A ladder of bounds on the lowest ¹Σ⁺, ³Σ⁺ and ³Π levels of He₂H³⁺ (line with spacings R and 5R/4, R = 1.25 bohr)

Two electrons move in the continuum around fixed nuclei: H, He(1) and He(2) lie on a line in that order, with spacings R and 5R/4, where R = 1.25. In atomic units Ĥ = h₁ + h₂ + 1/r₁₂, with h = −∇²/2 − 1/r_H − 2/r_He(1) − 2/r_He(2). Energies omit the nuclear repulsion, 2/1.25 + 4/1.5625 + 2/2.8125 ≈ 4.871. The point group is C∞v, of whose rotations about the z axis only multiples of 45° are used to sort the states. In each of the sectors ¹Σ⁺ (totally symmetric), ³Σ⁺ and ³Π (transforming like x), the levels are E₀ ≤ E₁ ≤ …, with each multiplet counted once. Enclose E₀.

Bounds are rounded outwards (lower ones and ρ down, upper ones up). Percentage gaps come from the printed numbers.

The simplest bound unites the centres. With the hydrogen-like g_A = −∇²/2 − 5/r_A, h = (1/5)g_H + (2/5)g_He(1) + (2/5)g_He(2), so dropping the repulsion and filling each g's shells gives at least −25 for singlets (1s²) and −15.625 for triplets (1s 2s). The states of h below −0.553 are counted by the eigenvalues above 1 of its Birman–Schwinger kernel. Expanding that in 1950 Sturmians, with a bound on the rest, shows that eigenvalue number 32 is at most 0.977, so there are only 31: 11×σ + 6×π + 3×δ + φ. Gaussian orbitals |i⟩ approximate those, and 5×σ + 3×π + δ more allow for correlation. Bounds on their residuals prove h ≥ Σ eᵢ|i⟩⟨i| − 0.553(1 − P), where P projects on all 44. These are the main ones used below, with their radius about the centre of charge, their mean inverse distance from each kind of centre (which shows where they sit) and their e:

orbital | √⟨r²⟩ | ⟨1/r_H⟩ | ⟨1/r_He(1)⟩ | ⟨1/r_He(2)⟩ | e
1σ | 0.959 | 0.69 | 1.76 | 0.97 | −4.184
2σ | 1.35 | 0.57 | 1.02 | 1.72 | −3.388
3σ | 1.92 | 1.23 | 0.87 | 0.51 | −2.104
1π | 1.72 | 0.50 | 0.72 | 0.60 | −1.991
4σ | 2.3 | 0.44 | 0.58 | 0.59 | −1.566
2π | 2.4 | 0.48 | 0.51 | 0.53 | −1.368
5σ | 2.9 | 0.34 | 0.48 | 0.61 | −1.349
3π | 3.6 | 0.32 | 0.40 | 0.34 | −1.038

¹Σ⁺ has 16·17/2 (σ⊗σ) + 9·10/2 (π⊗π) + 4·5/2 (δ⊗δ) + 1·2/2 (φ⊗φ) = 192 configurations. ³Σ⁺ has 16·15/2 (σ⊗σ) + 9·8/2 (π⊗π) + 4·3/2 (δ⊗δ) = 162 configurations. ³Π has 16·9 (σ⊗π) + 9·4 (π⊗δ) + 4·1 (δ⊗φ) = 184 configurations. Without repulsion a configuration has its bare energy, the sum of its e. A state with an electron outside P is only known to lie above −4.184 − 0.553 = −4.737, a ceiling on every bound from these orbitals. Bazley's projection restores part of the repulsion: by Cauchy–Schwarz, 1/r₁₂ is at least the operator that is (Q r₁₂ Q)⁻¹ on a set Q of configurations and 0 elsewhere, so that replacement lowers every level.

Alone in Q, a configuration is lifted by 1/⟨r₁₂⟩, which is less than its true ⟨1/r₁₂⟩, while the others stay at their bare energies. The lowest few are:

sector | configuration | bare | ⟨r₁₂⟩ | bare + 1/⟨r₁₂⟩ | ⟨1/r₁₂⟩
¹Σ⁺ | (1σ)² | −4.184 − 4.184 = −8.368 | 1.220 | −7.55 | 1.11
¹Σ⁺ | 1σ 2σ | −4.184 − 3.388 = −7.572 | 1.202 | −6.74 | 1.15
¹Σ⁺ | (2σ)² | −3.388 − 3.388 = −6.776 | 1.479 | −6.10 | 1.03
¹Σ⁺ | 1σ 3σ | −4.184 − 2.104 = −6.288 | 1.891 | −5.76 | 0.777
³Σ⁺ | 1σ 2σ | −4.184 − 3.388 = −7.572 | 1.841 | −7.03 | 0.612
³Σ⁺ | 1σ 3σ | −4.184 − 2.104 = −6.288 | 1.999 | −5.79 | 0.589
³Σ⁺ | 1σ 4σ | −4.184 − 1.566 = −5.750 | 2.341 | −5.32 | 0.496
³Σ⁺ | 1σ 5σ | −4.184 − 1.349 = −5.533 | 2.848 | −5.18 | 0.427
³Π | 1σ 1π | −4.184 − 1.991 = −6.175 | 1.928 | −5.66 | 0.607
³Π | 1σ 2π | −4.184 − 1.368 = −5.552 | 2.413 | −5.14 | 0.488
³Π | 2σ 1π | −3.388 − 1.991 = −5.379 | 2.044 | −4.89 | 0.573
³Π | 1σ 3π | −4.184 − 1.038 = −5.222 | 3.473 | −4.93 | 0.358

With Q made of all configurations of the lowest orbitals (29 s in all), each sector's first two levels are bounded as follows:

orbitals | size of Q in ¹Σ⁺ | E₀ ≥ | E₁ ≥ | size of Q in ³Σ⁺ | E₀ ≥ | E₁ ≥ | size of Q in ³Π | E₀ ≥ | E₁ ≥
1 | 1 | −7.572 | −7.549 | 0 | −7.572 | −6.288 | 0 | −6.175 | −5.552
2 | 3 | −7.525 | −6.701 | 1 | −7.029 | −6.288 | 0 | −6.175 | −5.552
3 | 6 | −7.504 | −6.696 | 3 | −7.014 | −5.782 | 0 | −6.175 | −5.552
5 | 7 | −7.498 | −6.696 | 3 | −7.014 | −5.782 | 3 | −5.653 | −5.552
8 | 13 | −7.493 | −6.683 | 7 | −7.013 | −5.781 | 8 | −5.644 | −5.222
13 | 22 | −7.488 | −6.662 | 13 | −7.006 | −5.777 | 18 | −5.632 | −5.138
18 | 47 | −7.483 | −6.656 | 34 | −7.003 | −5.766 | 36 | −5.631 | −5.135
31 | 94 | −7.479 | −6.648 | 73 | −7.000 | −5.763 | 87 | −5.626 | −5.127
37 | 134 | −7.467 | −6.611 | 109 | −6.990 | −5.757 | 131 | −5.623 | −5.116
44 | 192 | −7.441 | −6.580 | 162 | −6.983 | −5.741 | 184 | −5.609 | −5.114

For a normalized ψ of K symmetrized correlated Gaussians, λ = ⟨Ĥ⟩ is an upper bound and r = (Ĥ − λ)ψ is the residual. If λ < ρ ≤ E₁, then (Ĥ − E₀)(Ĥ − ρ) ≥ 0, which gives Temple's E₀ ≥ λ − ‖r‖²/(ρ − λ). Even with half its kinetic energy, h is certified to stay above −6.5. So with T the electrons' kinetic energy and any s > 0, Ĥ + c ≥ (T + s)/2 for c = 13 + s/2. Dividing the product by Ĥ + c discounts the residual's short wavelengths, and gives the weighted bound E₀ ≥ λ − μ(ρ + c)/(ρ − λ) for a certified μ ≥ 2⟨r|(T + s)⁻¹|r⟩. Both norms are rounded up far enough to cover the rounding of λ.

¹Σ⁺ has ρ = −6.58, s = 2 and c = 14:

K | λ | ‖r‖² | μ | Temple's bound | weighted bound | seconds
4 | −7.261 | 8.14 | 0.268 | −19.3 | −10.182 | 0.06
8 | −7.356 | 5.51 | 0.101 | −14.46 | −8.322 | 0.1
16 | −7.391 | 3.60 | 0.0297 | −11.83 | −7.663 | 0.3
32 | −7.4027 | 1.96 | 0.00580 | −9.79 | −7.4551 | 0.7
64 | −7.40467 | 0.902 | 0.000809 | −8.50 | −7.41195 | 1.8
128 | −7.404939 | 0.331 | 6.48×10⁻⁵ | −7.807 | −7.405522 | 5.7
256 | −7.4049604 | 0.108 | 5.61×10⁻⁶ | −7.536 | −7.4050109 | 21

In the last row ρ − λ = 0.8249604, so the weighted bound subtracts 5.61×10⁻⁶·7.42/0.8249604 ≤ 0.0000505.

³Σ⁺ has ρ = −5.741, s = 2 and c = 14:

K | λ | ‖r‖² | μ | Temple's bound | weighted bound | seconds
4 | −6.863 | 8.20 | 0.198 | −14.18 | −8.321 | 0.06
8 | −6.936 | 6.13 | 0.0701 | −12.07 | −7.421 | 0.1
16 | −6.965 | 3.37 | 0.0188 | −9.72 | −7.092 | 0.3
32 | −6.9723 | 1.44 | 0.00332 | −8.15 | −6.9946 | 0.6
64 | −6.97358 | 0.834 | 0.000372 | −7.651 | −6.97608 | 1.8
128 | −6.973714 | 0.323 | 3.69×10⁻⁵ | −7.236 | −6.973962 | 5.8
256 | −6.9737272 | 0.0991 | 3.63×10⁻⁶ | −7.0542 | −6.9737516 | 22

In the last row ρ − λ = 1.2327272, so the weighted bound subtracts 3.63×10⁻⁶·8.259/1.2327272 ≤ 0.0000244.

³Π has ρ = −5.114, s = 2 and c = 14 (its Gaussians also reach ³Φ, which Bazley's bound puts above −4.737):

K | λ | ‖r‖² | μ | Temple's bound | weighted bound | seconds
4 | −5.515 | 4.24 | 0.141 | −16.1 | −8.640 | 0.09
8 | −5.570 | 3.00 | 0.0533 | −12.15 | −6.609 | 0.3
16 | −5.591 | 1.88 | 0.0156 | −9.54 | −5.882 | 0.6
32 | −5.5983 | 0.949 | 0.00322 | −7.56 | −5.6574 | 1.5
64 | −5.5994 | 0.599 | 0.000741 | −6.84 | −5.6130 | 4.2
128 | −5.59973 | 0.207 | 0.000143 | −6.026 | −5.60235 | 12
256 | −5.599772 | 0.111 | 3.11×10⁻⁵ | −5.829 | −5.600341 | 37

In the last row ρ − λ = 0.485772, so the weighted bound subtracts 3.11×10⁻⁵·8.886/0.485772 ≤ 0.000569.

Here are the lower bounds together. In brackets is each one's gap to the best upper bound, relative to the ionization energy (the ion's ground energy, from a separate trial function, less this level's upper bound: −4.182 + 7.404 = 3.222 for ¹Σ⁺, −4.182 + 6.973 = 2.791 for ³Σ⁺, −4.182 + 5.599 = 1.417 for ³Π).

method | ¹Σ⁺ | ³Σ⁺ | ³Π
united centres | −25 (546%) | −15.625 (310%) | −15.625 (707%)
bare | −8.368 (30%) | −7.572 (21%) | −6.175 (41%)
Bazley, one configuration | −7.572 (5.2%) | −7.029 (2.0%) | −5.657 (4.0%)
Bazley, 44 orbitals | −7.441 (1.1%) | −6.983 (0.33%) | −5.609 (0.65%)
Temple | −7.536 (4.1%) | −7.0542 (2.9%) | −5.829 (16%)
weighted | −7.4050109 (0.0016%) | −6.9737516 (0.00087%) | −5.600341 (0.040%)
E₀ ∈ | [−7.4050109, −7.4049604] | [−6.9737516, −6.9737272] | [−5.600341, −5.599772]

³Σ⁺ − ¹Σ⁺ is in [0.4312088, 0.4312837], and the first row whose bound on ³Σ⁺ proves that order is "Bazley, one configuration". ³Π − ¹Σ⁺ is in [1.8046194, 1.8052389], and the first row whose bound on ³Π proves that order is "bare". Adding at least 4.871 for the centres puts ¹Σ⁺ above −2.535, at least 1.465 above separated ground-state He⁺ + He⁺ + H⁺ (−2 − 2 = −4). Adding at least 4.871 for the centres puts ³Σ⁺ above −2.103, at least 1.897 above separated ground-state He⁺ + He⁺ + H⁺. The lowest triplet is ³Σ⁺, as the same methods give ³Π ≥ −5.600341, ³Δ ≥ −4.952 and at least −4.737 in every other sector. The last trial functions have these means, which are not bounds (Σ runs over the electrons, and equivalent centres are averaged):

state | kinetic energy | r₁₂ | 1/r₁₂ | Σ1/r_H | Σ1/r_He(1) | Σ1/r_He(2)
¹Σ⁺ | 3.534 | 1.54 | 0.828 | 1.300 | 2.973 | 2.260
³Σ⁺ | 4.415 | 1.94 | 0.578 | 1.292 | 2.687 | 2.651
³Π | 2.799 | 2.16 | 0.538 | 1.159 | 2.327 | 1.562